Anisotropic chiral Rabi model with a Stark term: lowest level of a sector

A doublet (σz = ±1, σ₊ = σ₋† = |↑⟩⟨↓|) couples to untruncated oscillators a and b. In units of a's quantum,
H = a†a + 1.25b†b + 0.5σz a†a + 0.2(aσ₊ + a†σ₋) + 0.8(b†σ₊ + bσ₋).
Enclose the lowest energy E among the states that H connects to |0,0,↓⟩ (no quanta in a, none in b).

Bounds are rounded outwards (lower ones down, upper ones up). Gaps, misses and percentage errors come from the printed numbers.

aσ₊ annihilates |0,0,↓⟩, and b†σ₊ and a†σ₋ alternately generate |0,0,↓⟩, |0,1,↑⟩, |1,1,↓⟩, |1,2,↑⟩, |2,2,↓⟩, …. In this chain d(n) = ⟨n|H|n⟩ and β(n) = ⟨n−1|H|n⟩², counting sites from 0.
|j,j,↓⟩: d(2j) = j + 1.25j − 0.5j = 1.75j, β(2j) = 0.04j.
|j,j+1,↑⟩: d(2j+1) = j + 1.25(j+1) + 0.5j = 2.75j + 1.25, β(2j+1) = 0.64(j+1).
Thus d = 0, 1.25, 1.75, 4, 3.5, 6.75, 5.25, 9.5, … and β = 0, 0.64, 0.04, 1.28, 0.08, 1.92, 0.12, 2.56, ….

For any weight q > 0, a link can lower the energy by at most qψ(n)² + (β/q)ψ(n−1)², by a completed square. So H ≥ diag R, with R(n) = d(n) − q(n) − β(n+1)/q(n+1) and q(0) = 0. The weights q(2j) = 1.6j and q(2j+1) = 1.6(j+1) give
R(2j) = 1.75j − 1.6j − 0.4 = 0.15j − 0.4,
R(2j+1) = 2.75j + 1.25 − 1.6(j+1) − 0.025 = 1.15j − 0.375.
So R = −0.4, −0.375, −0.25, 0.775, −0.1, … and E ≥ R(0) = −0.4.

Now keep sites 0 to 3 exact. Beyond site 3, R(n) ≥ R(4) = −0.1 ≥ x = −0.396, so there the pivots of H − x, eliminated inwards by p(n) = d(n) − x − β(n+1)/p(n+1), are at least q(n). From q(4) = 3.2, rounding down:
p(3): 4.396 − 0.08/3.2 → 4.371
p(2): 2.146 − 1.28/4.371 → 1.853
p(1): 1.646 − 0.04/1.853 → 1.624
p(0): 0.396 − 0.64/1.624 → 0.001
All are positive, so E ≥ −0.396. The state ψ = (20, −10, 1) has Σψ² = 501 and Σdψ² = 125 + 1.75 = 126.75, and the links subtract 2(200√0.64 + 10√0.04) ≥ 324, so ⟨H⟩ ≤ (126.75 − 324)/501 ≤ −0.393.

The coupling lowers the level by S = d(0) − E ≈ 0.394. Each row is a separate certificate, whose pivots keep more digits than the worked ones.
last site kept | lower (pivots) | upper (chain cut there) | gap/S | time
1 | −0.3951 | −0.3901 | 0.013 | 3 ms
2 | −0.39465 | −0.39380 | 0.0022 | 3 ms
3 | −0.3943850 | −0.3943811 | 9.9e-6 | 3 ms
4 | −0.39438461 | −0.39438424 | 9.4e-7 | 3 ms
5 | −0.3943844762 | −0.3943844752 | 2.5e-9 | 3 ms

The bound −0.4 misses by 1.4% of S, of which 96.1% is ⟨R⟩ − R(0) and 3.9% the dropped squares. Uncertified, ⟨a†a⟩ ≈ 0.00243, ⟨b†b⟩ ≈ 0.198 and ⟨σz⟩ ≈ −0.610.

Second-order perturbation theory about site 0 gives 0 − 0.64/1.25 ≈ −0.512, which is too low by 30% of S. Fourth order adds (0.64/1.25²)(0.64/1.25 − 0.04/1.75) ≈ 0.200, and the sum, −0.312, is too high by 21% of S.

With the couplings scaled by λ, new round weights, and the miss and S taken from each row's upper bound:
λ | bound from the least R | E | its miss/S
0.25 | −0.032000 | [−0.031255, −0.031254] | 2.4%
0.5 | −0.1280 | [−0.1175, −0.1174] | 9.0%
1.5 | −0.8063 | [−0.7411, −0.7410] | 8.8%
2 | −1.280 | [−1.121, −1.120] | 14%
3 | −2.304 | [−1.938, −1.937] | 19%